Bounds on the lowest ²Σ⁺ and ⁴Σ⁺ levels of CHeH⁶⁺ (line with spacings R and 3R/2, R = 0.8 bohr)

Three electrons move in the continuum around fixed nuclei: He, H and C lie on a line in that order, with spacings R and 3R/2, where R = 0.8. In atomic units Ĥ = h₁ + h₂ + h₃ + 1/r₁₂ + 1/r₁₃ + 1/r₂₃, with h = −∇²/2 − 2/r_He − 1/r_H − 6/r_C. Energies omit the nuclear repulsion, 2/0.8 + 6/1.2 + 12/2 = 13.5. The point group is C∞v, of whose rotations about the z axis only multiples of 45° are used to sort the states. In each of the sectors ²Σ⁺ (totally symmetric) and ⁴Σ⁺, the levels are E₀ ≤ E₁ ≤ …, with each multiplet counted once. Enclose E₀.

Bounds are rounded outwards (lower ones and ρ down, upper ones up). Percentage gaps come from the printed numbers.

The simplest bound unites the centres. With the hydrogen-like g_A = −∇²/2 − 9/r_A, h = (2/9)g_He + (1/9)g_H + (2/3)g_C, so dropping the repulsion and filling each g's shells gives at least −91.125 for doublets (1s² 2s) and −60.75 for quartets (1s 2s 2p). The states of h below −2.62 are counted by the eigenvalues above 1 of its Birman–Schwinger kernel. Expanding that in 1518 Sturmians, with a bound on the rest, shows that eigenvalue number 19 is at most 0.958, so there are only 18: 8×σ + 4×π + δ. Gaussian orbitals |i⟩ approximate those, and 7×σ + 3×π + δ more allow for correlation. Bounds on their residuals prove h ≥ Σ eᵢ|i⟩⟨i| − 2.62(1 − P), where P projects on all 33. These are the main ones used below, with their radius about the centre of charge, their mean inverse distance from each kind of centre (which shows where they sit) and their e:

orbital | √⟨r²⟩ | ⟨1/r_He⟩ | ⟨1/r_H⟩ | ⟨1/r_C⟩ | e
1σ | 0.642 | 0.50 | 0.84 | 6.00 | −19.838
2σ | 0.893 | 1.05 | 1.69 | 1.17 | −7.429
1π | 1.01 | 0.51 | 0.80 | 1.51 | −6.252
3σ | 1.32 | 0.85 | 0.79 | 1.35 | −5.889
4σ | 1.3 | 1.36 | 0.99 | 1.14 | −5.862
5σ | 1.7 | 0.76 | 1.07 | 0.74 | −3.750
1δ | 1.7 | 0.47 | 0.62 | 0.74 | −3.448

Without repulsion a configuration has its bare energy, the sum of its e. Bazley's projection restores part of the repulsion: by Cauchy–Schwarz, 1/r₁₂ is at least the operator that is (Q r₁₂ Q)⁻¹ on a set Q of orbital pairs and 0 elsewhere. One use of it is to split Ĥ into pairs, as half the sum of hᵢ + hⱼ + 2/rᵢⱼ. Each term is then above −25.539 (³Σ⁺) as a triplet and −33.193 (¹Σ⁺) as a singlet. That gives (3/4)(−25.539 − 33.193) ≥ −44.049 for doublets, which have on average 3/2 pairs of each kind, and (3/2)(−25.539) ≥ −38.309 for quartets, whose three pairs are all triplets. With the three projected repulsions kept together, a state with an electron outside P is only known to lie above the other two electrons' bound plus that electron's −2.62. That is a ceiling on the bounds, at −36.337 − 2.62 = −38.957 for doublets and −26.328 − 2.62 = −28.948 for quartets. With all pairs in Q, the sectors with the lowest bounds are:

sector | lowest configuration | bare | configurations | E₀ ≥
²Σ⁺ | (1σ)² 2σ | −19.838 − 19.838 − 7.429 = −47.105 | 2013 | −42.024
²Π | (1σ)² 1π | −19.838 − 19.838 − 6.252 = −45.928 | 2394 | −40.154
²Δ | (1σ)² 1δ | −19.838 − 19.838 − 3.448 = −43.124 | 1391 | ceiling
⁴Σ⁺ | 1σ 2σ 3σ | −19.838 − 7.429 − 5.889 = −33.156 | 827 | −30.661
⁴Π | 1σ 2σ 1π | −19.838 − 7.429 − 6.252 = −33.519 | 1120 | −30.616
⁴Σ⁻ | 1σ (1π)² | −19.838 − 6.252 − 6.252 = −32.342 | 507 | −28.953
⁴Δ | 1σ 2σ 1δ | −19.838 − 7.429 − 3.448 = −30.715 | 625 | ceiling
⁴Φ | 1σ 1π 1δ | −19.838 − 6.252 − 3.448 = −29.538 | 259 | ceiling

The next bare energies in ²Σ⁺ are (1σ)² 3σ at −45.565, (1σ)² 4σ at −45.538 and (1σ)² 5σ at −43.426. The next bare energies in ⁴Σ⁺ are 1σ 2σ 4σ at −33.129, 1σ 3σ 4σ at −31.589 and 1σ 2σ 5σ at −31.017. With Q limited to pairs of the lowest orbitals (29 s in all), the ceiling and the first two levels' bounds are:

orbitals | ²Σ⁺ ceiling | E₀ ≥ | E₁ ≥ | ⁴Σ⁺ ceiling | E₀ ≥ | E₁ ≥
2 | −39.535 | −42.805 | −42.778 | −29.041 | −32.311 | −32.284
4 | −39.529 | −42.799 | −42.772 | −29.041 | −32.311 | −32.284
5 | −39.520 | −42.763 | −42.626 | −29.015 | −32.258 | −30.714
8 | −39.461 | −42.576 | −41.162 | −28.994 | −30.865 | −30.633
12 | −39.445 | −42.547 | −41.086 | −28.982 | −30.781 | −30.607
18 | −39.430 | −42.529 | −41.058 | −28.980 | −30.766 | −30.570
25 | −39.337 | −42.423 | −40.919 | −28.965 | −30.712 | −30.505
33 | −38.957 | −42.024 | −40.483 | −28.948 | −30.661 | −30.445

For a normalized ψ of K symmetrized correlated Gaussians, λ = ⟨Ĥ⟩ is an upper bound and r = (Ĥ − λ)ψ is the residual. If λ < ρ ≤ E₁, then (Ĥ − E₀)(Ĥ − ρ) ≥ 0, which gives Temple's E₀ ≥ λ − ‖r‖²/(ρ − λ). Even with half its kinetic energy, h is certified to stay above −42. So with T the electrons' kinetic energy and any s > 0, Ĥ + c ≥ (T + s)/2 for c = 126 + s/2. Dividing the product by Ĥ + c discounts the residual's short wavelengths, and gives the weighted bound E₀ ≥ λ − μ(ρ + c)/(ρ − λ) for a certified μ ≥ 2⟨r|(T + s)⁻¹|r⟩. Both norms are rounded up far enough to cover the rounding of λ.

²Σ⁺ has ρ = −40.49, s = 50 and c = 151:

K | λ | ‖r‖² | μ | Temple's bound | weighted bound | seconds
4 | −41.226 | 420 | 0.497 | −611.9 | −115.851 | 0.2
8 | −41.548 | 318 | 0.264 | −342.2 | −69.124 | 0.5
16 | −41.688 | 216 | 0.109 | −222.0 | −51.743 | 1.1
32 | −41.741 | 118 | 0.0312 | −136.1 | −44.498 | 3.1
64 | −41.754 | 62.8 | 0.00674 | −91.5 | −42.344 | 11
128 | −41.757 | 29.8 | 0.00118 | −65.3 | −41.860 | 39
256 | −41.7576 | 16.0 | 0.000193 | −54.4 | −41.7745 | 160

In the last row ρ − λ = 1.2676, so the weighted bound subtracts 0.000193·110.51/1.2676 ≤ 0.0169.

⁴Σ⁺ has ρ = −30.45, s = 50 and c = 151:

K | λ | ‖r‖² | μ | Temple's bound | weighted bound | seconds
4 | −30.153 | 287 | 0.385 | no bound | no bound | 0.4
8 | −30.371 | 205 | 0.207 | no bound | no bound | 0.7
16 | −30.519 | 162 | 0.127 | −2378.4 | −252.401 | 1.7
32 | −30.594 | 98.1 | 0.0474 | −711.9 | −70.276 | 4.4
64 | −30.622 | 61.3 | 0.0160 | −387.1 | −41.836 | 14
128 | −30.631 | 34.6 | 0.00370 | −221.8 | −33.096 | 45
256 | −30.632 | 18.2 | 0.000851 | −130.7 | −31.196 | 170

In the last row ρ − λ = 0.182, so the weighted bound subtracts 0.000851·120.55/0.182 ≤ 0.564.

Here are the lower bounds together. In brackets is each one's gap to the best upper bound, relative to the ionization energy (the ion's ground energy, from a separate trial function, less this level's upper bound: −36.080 + 41.757 = 5.677 for ²Σ⁺) and the mean electron repulsion (2.388 for ⁴Σ⁺).

method | ²Σ⁺ | ⁴Σ⁺
united centres | −91.125 (870%) | −60.75 (1261%)
bare | −47.105 (94%) | −33.156 (106%)
pairs | −44.049 (40%) | −38.309 (321%)
Bazley, 33 orbitals | −42.024 (4.7%) | −30.661 (1.2%)
Temple | −54.4 (223%) | −130.7 (4190%)
weighted | −41.7745 (0.30%) | −31.196 (24%)
E₀ ∈ | [−41.7745, −41.7576] | [−30.661, −30.632]

⁴Σ⁺ − ²Σ⁺ is in [11.0966, 11.1425], and the first row whose bound on ⁴Σ⁺ proves that order is "bare". Adding 13.5 for the centres puts ²Σ⁺ above −28.275, at least 6.072 above separated ground-state C⁴⁺ + He⁺ + H⁺ (at most −(6 − 5/16)² − 2 ≤ −34.347, by a screened 1s² trial function). Adding 13.5 for the centres puts ⁴Σ⁺ above −17.161, at least 3.339 above separated ground-state C⁵⁺ + He⁺ + H (−18 − 2 − 1/2 = −20.5). The lowest doublet is ²Σ⁺, as the same methods give ²Π ≥ −40.154 and at least −38.957 in every other sector. The lowest quartet is ⁴Σ⁺, as the same methods give ⁴Π ≥ −30.616, ⁴Σ⁻ ≥ −28.953 and at least −28.948 in every other sector. The last trial functions have these means, which are not bounds (Σ runs over the electrons or their pairs, and equivalent centres are averaged):

state | kinetic energy | r₁₂ | Σ1/rᵢⱼ | Σ1/r_He | Σ1/r_H | Σ1/r_C
²Σ⁺ | 34.756 | 1.20 | 4.892 | 2.639 | 3.369 | 12.126
⁴Σ⁺ | 24.830 | 1.54 | 2.388 | 3.341 | 3.525 | 7.941